Chiral XY chain with a biquadratic coupling in the potential 0.2(1 − cos 2x) + 0.1(1 − cos 3x)

An infinite classical chain has planar spins at angles xᵢ, and H = Σ [W(xᵢ₊₁ − xᵢ) + V(xᵢ)], with W(d) = 1 − cos(d − a) + 0.5(1 − cos 2d) and V(x) = 0.2(1 − cos 2x) + 0.1(1 − cos 3x). Bound the least energy per site, E₀, over all configurations and mean twists, for a = 35°, 60°, 85°, 120°, 140° and 175°.

Bounds are rounded outwards (lower ones down, upper ones up) after allowing for numerical error, so even a round value can move by one in the last place. Gaps come from the printed bounds.

Give the link from x to y the energy W(y − x) + (V(x) + V(y))/2 + u(y) − u(x). For any bounded u the last two terms telescope, so the cheapest link bounds E₀ from below. The symmetry (x, y) → (−y, −x) allows an odd u, so take u = Σ bₘ sin mx, with m = 1 to n. A linear program chooses the bₘ, and interval arithmetic on a refined grid, with a bound on the curvature between its points, proves each minimum. By periodicity only |y − x − a| ≤ π matters.

For a = 35°, the trial state, from a search of periodic ones, has every x = 0°. It gives E₀ ≤ 0.18085, while states with mean steps of 51.4° and 60° lie 279% and 315% higher (such comparisons use unrounded energies, and omit rivals with periods over 7 sites, which can lie closer or slightly lower). With u = 0 a cheapest link runs from about −5° to 5°, and changes sin x by 0.17, which a chain cannot do on average. Percentages are relative to the upper bound.

n | bₘ | lower bound | gap
0 | – | 0.1302 | 28%
1 | 0.484 | 0.17961 | 0.69%
2 | 0.52, 0.02 | 0.18081 | 0.022%

For a = 60°, the trial state has every x = 0°. It gives E₀ ≤ 0.50001, while states with mean steps of 51.4° and 60° lie 47% and 53% higher. With u = 0 a cheapest link runs from about −8° to 8°, and changes sin x by 0.28.

n | bₘ | lower bound | gap
0 | – | 0.372 | 26%
1 | 0.27 | 0.4392 | 12%
2 | 0.27, 0.26 | 0.49890 | 0.22%
3 | 0.3722, 0.2219, 0.0134 | 0.49998 | 0.0060%

For a = 85°, the trial state takes x = 0°, 15.9°, 165.2°, 194.8°, 344.1° and repeats 360° further on, a mean step of 72°. It gives E₀ ≤ 0.85746, while states with mean steps of 60° and 51.4° lie 0.12% and 0.66% higher. With u = 0 a cheapest link runs from about −12° to 12°, and changes sin x by 0.42.

n | bₘ | lower bound | gap
0 | – | 0.716 | 16%
1 | 0.17 | 0.7783 | 9.2%
2 | 0.210, 0.093 | 0.8412 | 1.9%
3 | −0.063, 0.096, 0.106 | 0.85212 | 0.62%
5 | not listed | 0.85628 | 0.14%

For a = 120°, the trial state has 17 relaxed values of x (not listed) and repeats 2880° further on, a mean step of 169.4°. It gives E₀ ≤ 0.59953, while states with mean steps of 180° and 154.3° lie 0.078% and 3.5% higher. With u = 0 a cheapest link runs from about −160° to 0°, and changes sin x by 0.34.

n | bₘ | lower bound | gap
0 | – | 0.449 | 25%
1 | 0.07 | 0.462 | 23%
2 | −0.019, −0.244 | 0.5608 | 6.5%
3 | −0.03, −0.26, 0.02 | 0.5778 | 3.6%
5 | not listed | 0.59397 | 0.93%
8 | not listed | 0.59814 | 0.23%

For a = 140°, the trial state takes x = 0°, 180° and repeats 360° further on, a mean step of 180°. It gives E₀ ≤ 0.33396, while states with mean steps of 154.3° and 144° lie 44% and 67% higher. With u = 0 a cheapest link runs from about −166° to 0°, and changes sin x by 0.24.

n | bₘ | lower bound | gap
0 | – | 0.2584 | 23%
1 | 0.05 | 0.2645 | 21%
2 | 0, −0.32 | 0.33395 | 0.0030%

For a = 175°, the trial state takes x = 0°, 180° and repeats 360° further on, a mean step of 180°. It gives E₀ ≤ 0.10381, while states with mean steps of 154.3° and 144° lie 287% and 363% higher. With u = 0 a cheapest link runs from about −178° to 0°.

n | bₘ | lower bound | gap
0 | – | 0.10251 | 1.3%
1 | 0.007 | 0.10261 | 1.2%
2 | 0, −0.04 | 0.10379 | 0.019%

The lower bounds took 5 s.